Boundary terms in a cluster bound for the spinless t–V model on the zigzag ladder at n = 1/2

Spinless fermions move on an infinite one-dimensional lattice. The bonds are of two types:
  α (first neighbours): j–(j+1), with t = 1, V = 6
  β (second neighbours): j–(j+2), with t = 0.5, V = 3
Each site has four bonds.

  H = Σ_bonds [−t T_ij + V q_i q_j],

with T_ij = c†_i c_j + h.c. and q_i = n_i − ½. There are n = 1/2 fermions per site, and e is the ground-state energy per site.

Take 6 consecutive sites, numbered 1 to 6. Which equalities between the means of equivalent operators raise its lower bound on e most, starting from equal weights?

Bounds are rounded outwards (lower ones down, upper ones up). Gaps and percentages come from the printed numbers.

Averaging a ground state over the lattice's symmetries keeps its energy and gives equivalent terms equal means. So if a cluster operator h has the same total coefficient, for each type of term, as one cell of H − μ Σ q_i, then e = ⟨h⟩, which is at least the lowest level λ of h over all sectors of particle number. Each bound has its own best μ, and a cluster's means refer to a mixture of the lowest states of h with the right density. The cluster has the bonds α 12 23 34 45 56, β 13 24 35 46. Equal weights give
  h = −0.2(T_12 + T_23 + T_34 + T_45 + T_56) − 0.125(T_13 + T_24 + T_35 + T_46) + 1.2(q_1 q_2 + q_2 q_3 + q_3 q_4 + q_4 q_5 + q_5 q_6) + 0.75(q_1 q_3 + q_2 q_4 + q_3 q_5 + q_4 q_6) − μ[(1/6)(q_1 + q_2 + q_3 + q_4 + q_5 + q_6)],
and e ≥ −1.5558 at μ ≈ 0.00. The largest sector has 20 states. Some of the means that should agree are (uncertified)
  T_12 0.952, T_23 0.219, T_34 0.931;
  q_1 q_2 −0.235, q_2 q_3 0.017, q_3 q_4 −0.223;
  T_13 −0.003, T_24 0.034;
  q_1 0.063, q_2 −0.058, q_3 −0.005.

Upper bounds come from trial states. Uncorrelated sites, filled at random, have energy 0. A Hartree–Fock state with about equal densities on all sites gives e ≤ −1.3023. Matrix-product states of bond dimension 16, 40 and 100 give e ≤ −1.3237, −1.3239 and −1.3240. A gap is the distance from a lower bound to −1.3240, relative to the energy 1.3240 gained over the uncorrelated sites.

If operators F and G are equivalent in the lattice, a multiple of F − G may be added to h, and the best one forces ⟨F⟩ = ⟨G⟩. Below, operators are averaged over the permutations generated by (1 6)(2 5)(3 4). For the five types of operator whose means disagree most, among simple ones on up to three orbitals, imposing just the most violated relation gives
  T_12 − T_23, with mean 0.733: e ≥ −1.4436;
  q_2 q_3 − q_1 q_2, with mean 0.252: e ≥ −1.4184;
  T_25 − T_14, with mean 0.166: e ≥ −1.5452;
  q_1 − q_2, with mean 0.121: e ≥ −1.5526;
  q_1 T_24 − q_2 T_35, with mean 0.083: e ≥ −1.5366.
Each step below makes such trials and keeps the best, reoptimizing all coefficients.
step | F | G | ⟨F⟩, ⟨G⟩ before | both after | lower bound | its rise as a share of the starting gap
1 | q_2 q_3 | q_1 q_2 | 0.017, −0.235 | −0.136 | −1.4184 | 59%
2 | T_23 | T_34 | 0.682, 0.565 | 0.636 | −1.4009 | 7.5%
3 | q_1 T_23 | q_2 T_34 | 0.033, −0.083 | −0.017 | −1.3880 | 5.6%
4 | T_25 | T_14 | −0.177, −0.320 | −0.296 | −1.3819 | 2.6%
5 | q_2 T_36 | q_1 T_25 | 0.009, 0.002 | 0.001 | −1.3817 | 0.1%
6 | T_24 | T_13 | 0.011, −0.008 | 0.000 | −1.3814 | 0.1%

Steps 3, 4 and 5 bring in operators that h did not contain. Rounded to three decimals, the final certificate, at μ = 0.957, adds to h
  1.238(q_2 q_3 − q_1 q_2) + 0.089(T_23 − T_34) + 0.223(q_1 T_23 − q_2 T_34) + 0.095(T_25 − T_14) + 0.159(q_2 T_36 − q_1 T_25) + 0.03(T_24 − T_13).
With 0, 1, 2, … fermions the lowest levels are about 2.73, 0.001, −1.374, −1.381, −1.370, −0.74, 1.77. The proved minimum gives e ≥ −1.3814.

Optimizing the weights of H's terms imposes 8 relations and gives −1.3815. Whole families add to that:
family | more relations | lower bound | share of that gap closed
+ q_k T_ij | 14 | −1.3814 | 0.2%
+ q_k q_i q_j | 4 | −1.3814 | 0.2%
+ q_i q_j | 1 | −1.3814 | 0.2%
+ the families on up to two orbitals together | 2 | −1.3814 | 0.2%
+ the families on up to three orbitals together | 20 | −1.3814 | 0.2%
The single families' largest mismatches at the optimized weights are q_3 T_14 0.002 against q_2 T_14 −0.003; q_1 q_3 q_4 0.0004 against q_1 q_2 q_4 −0.00004; q_2 q_5 −0.0177 against q_1 q_4 −0.0185.
The family T_ij, with one relation, gains next to nothing alone and has no row. The last row took <0.1 s from a warm start, and the six chosen relations reach 100% of its gain over their starting point.

The gap 0.0574 of the best bound splits among the terms of H by the difference of their uncertified means:
term | coefficient per site | mean in the bound | in the best trial state | part of the gap
T_ij on α bonds | −1 | 0.6459 | 0.6015 | 0.044
q_i q_j on α bonds | 6 | −0.1293 | −0.1281 | 0.007
T_ij on β bonds | −0.5 | 0.0000 | 0.0025 | −0.001
q_i q_j on β bonds | 3 | 0.0135 | 0.0157 | 0.007

Result: −1.3814 ≤ e ≤ −1.3240, a gap of 4.3%. The lower bound comes from step 6, as worked above. The best mean-field energy found, −1.3023, is too high by 0.0217 to 0.0791.